The hyperfine ground state of a donor with 103 nuclei

A spin 1/2, S₁, has H = Σ A S₁·I (model values, MHz) with 1 × ³¹P (I = 1/2, A = 30), 6 × ²⁹Si (I = 1/2, A = 12), 12 × ²⁹Si (I = 1/2, A = 8), 12 × ²⁹Si (I = 1/2, A = 6), 24 × ²⁹Si (I = 1/2, A = 5), 24 × ²⁹Si (I = 1/2, A = 2) and 24 × ²⁹Si (I = 1/2, A = 1). Bound the lowest energy E₀.

Bounds are rounded outwards (lower ones down, upper ones up), term by term in the sums for δ. Errors come from the printed bounds.

E₀ is at least the sum of the minima of H's parts, and for spins a ≤ b a dot product lies between −a(b+1) and ab. Nucleus by nucleus, E₀ ≥ −30×(1/2)×(1/2 + 1) − 6×12×(1/2)×(1/2 + 1) − 12×8×(1/2)×(1/2 + 1) − 12×6×(1/2)×(1/2 + 1) − 24×5×(1/2)×(1/2 + 1) − 24×2×(1/2)×(1/2 + 1) − 24×1×(1/2)×(1/2 + 1) = −346.5.

Call the groups' total spins S₂ to S₈. A star of bonds has no sign problem, so by Perron–Frobenius the ground state has each at its largest size, K = 1/2 for S₂, 6×1/2 = 3 for S₃, 12×1/2 = 6 for S₄, 12×1/2 = 6 for S₅, 24×1/2 = 12 for S₆, 24×1/2 = 12 for S₇ and 24×1/2 = 12 for S₈. Lieb–Mattis gives its total spin, S = |1/2 + 3 + 6 + 6 + 12 + 12 + 12 − 1/2| = 51. The collinear state gives E₀ ≤ −(1/2)×(30×1/2 + 12×3 + 8×6 + 6×6 + 5×12 + 2×12 + 1×12) = −115.5, and group by group E₀ ≥ −30×(1/2)×(1/2 + 1) − 12×(1/2)×(3 + 1) − 8×(1/2)×(6 + 1) − 6×(1/2)×(6 + 1) − 5×(1/2)×(12 + 1) − 2×(1/2)×(12 + 1) − 1×(1/2)×(12 + 1) = −147.5.

Slice the couplings into nested layers, each with one coupling to a sum of spins S(…):
  18 S₁·S₂ ≥ −18×(1/2)×(1/2 + 1) = −13.5
  4 S₁·S(2,3) ≥ −4×(1/2)×(7/2 + 1) = −9
  2 S₁·S(2,3,4) ≥ −2×(1/2)×(19/2 + 1) = −10.5
  S₁·S(2,3,4,5) ≥ −1×(1/2)×(31/2 + 1) = −8.25
  3 S₁·S(2…6) ≥ −3×(1/2)×(55/2 + 1) = −42.75
  S₁·S(2…7) ≥ −1×(1/2)×(79/2 + 1) = −20.25
  S₁·S(2…8) ≥ −1×(1/2)×(103/2 + 1) = −26.25
So E₀ ≥ −130.5.

For spin 1/2 and A > 0 the ground state has every group up and the central spin down, mixed with single flip-flops. Its energy is −ΣAK/2 − δ, where the secular equation reads δ = Σ A²K/(2ΣAK + 2δ − A). Here 2ΣAK = 462 and A²K = 30²×1/2 = 450, 12²×3 = 432, 8²×6 = 384, 6²×6 = 216, 5²×12 = 300, 2²×12 = 48, 1²×12 = 12. The right side falls with δ, so upper and lower bounds alternate, starting from half the largest A:
  δ ≤ 15 gives δ ≥ 450/462 + 432/480 + 384/484 + 216/486 + 300/487 + 48/490 + 12/491 ≥ 0.974 + 0.9 + 0.793 + 0.444 + 0.616 + 0.097 + 0.024 = 3.848
  δ ≥ 3.848 gives δ ≤ 450/439.696 + 432/457.696 + 384/461.696 + 216/463.696 + 300/464.696 + 48/467.696 + 12/468.696 ≤ 1.024 + 0.944 + 0.832 + 0.466 + 0.646 + 0.103 + 0.026 = 4.041
  δ ≤ 4.041 gives δ ≥ 450/440.082 + 432/458.082 + 384/462.082 + 216/464.082 + 300/465.082 + 48/468.082 + 12/469.082 ≥ 1.0225 + 0.943 + 0.831 + 0.4654 + 0.645 + 0.1025 + 0.0255 = 4.0349
  δ ≥ 4.0349 gives δ ≤ 450/440.0698 + 432/458.0698 + 384/462.0698 + 216/464.0698 + 300/465.0698 + 48/468.0698 + 12/469.0698 ≤ 1.0226 + 0.9431 + 0.8311 + 0.4655 + 0.6451 + 0.1026 + 0.0256 = 4.0356
So E₀ ≥ −(462/4 + 4.0356) = −119.5356, and E₀ ≤ −119.5349.

From above, couple spins of sizes a and b to c (a ⊗ b → c), step by step. In a coupled state Sᵢ acts as gᵢS(X) (projection theorem), with g = 1 at first. Joining X to Y adds the energy G times the product S(X)·S(Y), where G = Σ A gᵢgⱼ over the bonds between them:
  Align S(2…6) to 55/2: g = 1/55 for spin 1/2, 6/55 for spin 3, 12/55 for spin 6 and 24/55 for spin 12.
  Align S(7,8) to 24: g = 1/2.
  S₁ with S(2…6), 1/2 ⊗ 55/2 → 27: product (756 − 0.75 − 783.75)/2 = −14.25, G = 30×(1/55) + 12×(6/55) + 8×(12/55) + 6×(12/55) + 5×(24/55) = 78/11, energy −2223/22; g scales by (0.75 − 14.25)/756 = −1/56 and 57/56.
  S(1…6) with S(7,8), 27 ⊗ 24 → 51: product (2652 − 756 − 600)/2 = 648, G = 2×(−1/56)×(1/2) + 1×(−1/56)×(1/2) = −3/112, energy −243/14.
So E₀ ≤ −2223/22 − 243/14 = −9117/77, with S = 51.

Diagonalizing 8 states certifies −119.5354 ≤ E₀ ≤ −119.5353 MHz. Measured from the upper end, and relative to the 4.0353 that it gains below the collinear state, the errors are 5624% for nuclei, 693% for groups, 272% for layers, <0.01% for δ's lower bound on E₀ and 28% for the coupled state. At total Sᶻ = 51, ⟨Sᶻ⟩ ≈ −0.483 for S₁, 0.495 for S₂, 2.996 for S₃, 5.996 for S₄, 5.998 for S₅, 11.997 for S₆, 12.000 for S₇ and 12.000 for S₈, which add up to it apart from rounding.